⁶⁷As in the p3/2–f5/2–p1/2 shell model with a surface delta force, spin 5/2

⁶⁷As is modelled as five protons and six neutrons outside an inert ⁵⁶Ni core, in the finite basis of the orbits 1p3/2, 0f5/2 and 1p1/2 at ε = 0, 0.8 and 1.1 MeV. They interact only through the surface delta force −4πA δ(Ω₁₂), with all radial integrals set to 1 and A = 0.4 MeV for pairs of isospin 0 and 0.25 MeV for isospin 1. Bound E, the lowest of the 12,878 levels with spin I = 5/2.

Bounds are rounded outwards (lower ones down, upper ones up). Gaps come from the printed numbers, and each set of other percentages is rounded to sum to 100%, counting any unlisted rest.

Diagonal elements of the interaction V, in MeV:
p3/2–p3/2, J = 0…3: −0.50, −0.48, −0.10, −0.48
p3/2–f5/2, J = 1…4: −1.44, −0.57, −0.30, −0.57 (T = 0) and 0, −0.09, 0, −0.29 (T = 1)
p3/2–p1/2, J = 1, 2: −0.80, −0.48 (T = 0) and 0, −0.20 (T = 1)
f5/2–f5/2, J = 0…5: −0.75, −0.65, −0.17, −0.37, −0.07, −0.57
f5/2–p1/2, J = 2, 3: −0.32, −0.80 (T = 0) and −0.30, 0 (T = 1)
p1/2–p1/2, J = 0, 1: −0.25, −0.40
Between J = 0 pairs in p3/2, f5/2, p1/2, V ≈ [−0.50, −0.61, −0.35; −0.61, −0.75, −0.43; −0.35, −0.43, −0.25].

Average over all determinants of protons (p3/2)⁴ (f5/2)¹, neutrons (p3/2)⁴ (f5/2)². Pair counts times means of the unrounded V, isospin 0 then 1, are 10·(−0.4800) + 18·(−0.1667) for p3/2–p3/2, 6·(−0.6000) + 18·(−0.1250) for p3/2–f5/2 and (7/6)·(−0.5143) + (11/6)·(−0.1500) for f5/2–f5/2. With Σε = 2.4, this centroid, taken without regard to spin, is −12.13.

H is the sum over 55 pairs of V + (ε₁ + ε₂)/10, whose lowest eigenvalues, with their (J, T), are at least −2.285 (1, 0), −1.389 (0, 1), −1.290 (1, 0) and −1.257 (2, 0). So E ≥ 55·(−2.285) ≥ −125.68. By Sasaki's bound one pair state holds at most (11 − 1)/2 = 5 pairs, so filling the multiplets gives E ≥ 15·(−2.285) + 15·(−1.389) + 15·(−1.290) + 10·(−1.257) ≥ −87.03.

Minimizing ⟨H⟩ over two-body density matrices that obey necessary conditions gives a lower bound. Coupled to good angular momentum, the matrix has 63 entries, with ⟨I²⟩ = 35/4 (which fixes the spin only on average) and ⟨T²⟩ ≥ 3/4. D, Q and G require ⟨O†O⟩ ≥ 0 for O = aa, a†a† and a†a, and T1 and T2 require ⟨O†O + OO†⟩ ≥ 0 for a†a†a† and a†a†a, in blocks labelled by the rank and isospin of O. Where a row's optimum clearly violates a block not yet imposed, one is named.
conditions | blocks, largest size | E ≥ | gap | violated eigenvalue | time
D | 10, 5 | −60.84 | 736% | G(2, 0): −2.4 | 40 ms
DQ | 20, 5 | −59.99 | 721% | G(2, 0): −2.6 | 90 ms
DG | 22, 8 | −22.61 | 80% | T1(1/2, 1/2): −0.30 | 0.1 s
DQG | 32, 8 | −22.61 | 80% | T1(1/2, 1/2): −0.30 | 0.1 s
+T1 | 45, 22 | −21.71 | 64% | T2(5/2, 1/2): −0.15 | 0.3 s
+T2 | 60, 66 | −19.60 | 28% | – | 1 s
From above, diagonalization (64,299 states, 13 s) gives −17.96. So −19.60 ≤ E ≤ −17.96 MeV, with the lower bound from the +T2 row, whose own certificate isn't printed. Gaps to that upper bound are shares of 5.83 MeV, the trial state's gain below the centroid.

In the trial state, the DQG certificate's squares make up its gap of 4.65 MeV (G 84%, D 16%). Of its 12 G blocks, these matter most. Listed, from unrounded values, are the lowest eigenvalue at the DQ optimum, the MeV lost if the block is dropped, its squares' value in the trial state, and the main transitions in its leading square.
block | eigenvalue | loss | value | transitions
(2, 1) | −0.89 | 4.3 | 0.93 | 28% p1/2→p3/2, 27% f5/2→p1/2, 20% f5/2→p3/2
(1, 0) | −2.38 | 3.1 | 0.17 | 41% f5/2→p3/2, 22% p3/2→f5/2, 21% p3/2→p3/2
(1, 1) | −1.16 | 3.0 | 0.84 | 31% f5/2→p3/2, 25% p3/2→f5/2, 25% f5/2→f5/2
(3, 1) | −0.51 | 0.86 | 0.71 | 36% p1/2→f5/2, 25% f5/2→f5/2, 23% f5/2→p1/2
(3, 0) | −1.32 | 0.75 | 0.63 | 33% f5/2→f5/2, 27% f5/2→p3/2, 23% p3/2→f5/2
(2, 0) | −2.59 | 0.17 | 0.28 | 28% p1/2→p3/2, 21% p1/2→f5/2, 17% f5/2→p3/2
(4, 1) | −0.55 | 0.044 | 0.26 | 45% f5/2→p3/2, 34% p3/2→f5/2, 21% f5/2→f5/2
(0, 1) | −1.30 | 0.030 | 0.06 | 56% f5/2→f5/2, 44% p3/2→p3/2

The orbits' occupations (uncertified), and the number of pairs in the fullest J = 0 isotriplet:
optimum | p3/2 | f5/2 | p1/2 | pairs
DQ | 4.00 | 5.01 | 1.99 | 11.66
DQG | 3.90 | 5.58 | 1.52 | 1.53
+T1 | 4.42 | 5.37 | 1.21 | 1.59
+T2 | 5.28 | 4.53 | 1.18 | 2.04
diagonalization | 4.75 | 5.01 | 1.24 | 1.78

With ⟨H⟩ ≤ −17.96 added, the last rung proves that the lowest state has, on average, 2.88 to 7.09 nucleons in p3/2, 2.50 to 7.01 in f5/2 and 0.12 to 3.07 in p1/2. So p3/2 holds at least 0.91 fewer than the 8 of simple filling.